Ground-state bootstrap of a Kerr oscillator with three- and four-photon driving

A bosonic mode a has, with no cut-off on the number of quanta,
  H = 0.25a†³a³ + 0.5a†²a² + a†a − (a†³ + a³) − 0.1(a†⁴ + a⁴).
Bound its lowest eigenvalue E₀ on both sides.

Bounds, including derived ones, are rounded outwards (lower ones down, upper ones up). Widths and growth factors come from the printed numbers, and keep two significant digits.

Means are taken in a ground state, averaged over complex conjugation, so they are real. The equation of motion is
  [a, H] = 0.75a†²a³ − 0.4a†³ + a†a² − 3a†² + a
For y(m, n) = ⟨a†ᵐaⁿ⟩, stationarity is the recursion
  0.75(m − n) y(m + 2, n + 2) + 0.4n y(m + 3, n − 1) + 0.25(m − n)(3m + 3n + 1) y(m + 1, n + 1) − 0.4m y(m − 1, n + 3) + 3n y(m + 2, n − 1) − 3m y(m − 1, n + 2) + 0.6n(n − 1) y(m + 2, n − 2) + 0.25(m − n)(m² + mn + n² − m − n + 4) y(m, n) − 0.6m(m − 1) y(m − 2, n + 2) + 3n(n − 1) y(m + 1, n − 2) − 3m(m − 1) y(m − 2, n + 1) + 0.4n(n − 2)(n − 1) y(m + 1, n − 3) − 0.4m(m − 2)(m − 1) y(m − 3, n + 1) + n(n − 2)(n − 1) y(m, n − 3) − m(m − 2)(m − 1) y(m − 3, n) + 0.1n(n − 3)(n − 2)(n − 1) y(m, n − 4) − 0.1m(m − 3)(m − 2)(m − 1) y(m − 4, n) = 0
Some of its first cases, as ⟨[O, H]⟩ = 0, are
  O = a: 0.75⟨a†²a³⟩ − 0.4⟨a³⟩ + ⟨a†a²⟩ − 3⟨a²⟩ + ⟨a⟩ = 0
  O = a²: 1.5⟨a†²a⁴⟩ + 2.7⟨a†a³⟩ − 6⟨a†a²⟩ + 1.8⟨a²⟩ − 6⟨a⟩ = 0
  O = a†a²: 0.75⟨a†³a⁴⟩ + 0.4⟨a⁵⟩ − 0.8⟨a†a⁴⟩ + 2.5⟨a†²a³⟩ + 3⟨a⁴⟩ − 6⟨a†a³⟩ − 1.2⟨a³⟩ + 2⟨a†a²⟩ − 6⟨a²⟩ = 0
  O = a³: 2.25⟨a†²a⁵⟩ + 7.5⟨a†a⁴⟩ − 1.2⟨a†²a³⟩ − 9⟨a†²a²⟩ + 7.5⟨a³⟩ − 3.6⟨a†a²⟩ − 18⟨a†a⟩ − 2.4⟨a⟩ − 6 = 0
No operator lowers the ground energy, so ⟨O†[H, O]⟩ ≥ 0:
  O = a: −0.75⟨a†³a³⟩ + 0.4⟨a⁴⟩ − ⟨a†²a²⟩ + 3⟨a³⟩ − ⟨a†a⟩ ≥ 0
  O = a†: 0.75⟨a†³a³⟩ − 0.4⟨a⁴⟩ + 3.25⟨a†²a²⟩ − 3⟨a³⟩ + 3⟨a†a⟩ + 1 ≥ 0
  O = a†a: 1.6⟨a⁴⟩ + 9⟨a³⟩ ≥ 0
  O = a²: −1.5⟨a†⁴a⁴⟩ + 0.8⟨a†a⁵⟩ − 3.5⟨a†³a³⟩ + 6⟨a†a⁴⟩ + 1.2⟨a⁴⟩ − 3⟨a†²a²⟩ + 6⟨a³⟩ ≥ 0
  O = a†²: 1.5⟨a†⁴a⁴⟩ − 0.8⟨a†a⁵⟩ + 15.5⟨a†³a³⟩ − 6⟨a†a⁴⟩ − 2.8⟨a⁴⟩ + 42⟨a†²a²⟩ − 18⟨a³⟩ + 33⟨a†a⟩ + 6 ≥ 0

For a short certificate, H equals −1.4 + v†Gv, where the positive pivots of G's Gaussian elimination show that it is a sum of squares:
  v = (a†a², a†²a, a², a†², a, a†, 1), G = [0.2139, 0, 0.0215, −0.151, −0.138, −0.007, 0.0193; 0, 0.0361, 0.151, −0.0215, 0.007, −0.178, −0.0213; 0.0215, 0.151, 0.6487, −0.1, −0.009, −0.765, −0.061; −0.151, −0.0215, −0.1, 0.125, 0.067, 0.097, 0.0311; −0.138, 0.007, −0.009, 0.067, 0.2188, 0.0369, −0.172; −0.007, −0.178, −0.765, 0.097, 0.0369, 0.921, 0.021; 0.0193, −0.0213, −0.061, 0.0311, −0.172, 0.021, 0.229], pivots ≈ 0.21, 0.036, 0.015, 0.0039, 0.0053, 0.0033, 0.019
So E₀ ≥ −1.4.

By themselves, squares O†O with O above degree 3 add nothing, since their leading terms can't cancel. They count in the rows that impose both ⟨O†O⟩ ≥ 0 and ⟨O†[H, O]⟩ ≥ 0. The table has the least and greatest ⟨H⟩ that the constraints allow, for all O up to a degree, from exactly checked semidefinite duals. The width between them is relative to 0.572, the best upper bound's gain over the best coherent state, whose energy is about −0.658.

constraints | free moments | lower | upper | width | seconds
squares only | 15 | −1.2343 | none | — | 0.02
both, degree 3 | 19 | −1.2343 | −0.390 | 1.5 | 0.04
both, degree 4 | 24 | −1.2312 | −0.778 | 0.79 | 0.07
both, degree 5 | 29 | −1.22999000 | −1.035 | 0.34 | 0.1
both, degree 6 | 34 | −1.229989658 | −1.2299849 | 8.3×10⁻⁶ | 0.5
both, degree 7 | 39 | −1.229989658 | −1.229989657 | 1.7×10⁻⁹ | 1

A trial state with 70 oscillator states gives E₀ ≤ −1.229989657. With constraints left out at degree 6, and a looser tolerance that alone can cost up to 6×10⁻⁹, each bound's distance from the opposite end of the best interval, [−1.229989658, −1.229989657], grows by the factor in brackets:

restriction | lower | upper
O above degree 3 only annihilates | −1.2322 (×2.2×10⁶) | −0.870 (×76000)
O above degree 3 has at most one creation operator | −1.230019 (×29000) | −1.004 (×47000)
⟨O†[H, O]⟩ ≥ 0 only to degree 5, stationarity kept | −1.229989660 (×3.0) | −1.215 (×3200)
⟨O†O⟩ only to degree 5 | −1.229989669 (×12) | −1.145 (×18000)

With ⟨H⟩ at most the trial state's energy, the constraints bound other means, beside uncertified values.

mean of | certified at degree 6 | an optimum with squares only
a†a | [0.91718, 0.91719] | 0.91
a†²a² | [1.72886, 1.72887] | 1.73
a† + a | [1.60939, 1.60940] | 1.64
a†² + a² | [1.93826, 1.93828] | 1.96

The best coherent state, rounded to a = 1.2, gives E₀ ≤ −0.647. The ratio ⟨a†²a²⟩/⟨a†a⟩² is in [2.0551, 2.0552], so the quanta are bunched. The variance of i(a† − a) is in [0.8960, 0.8962], below the vacuum's 1.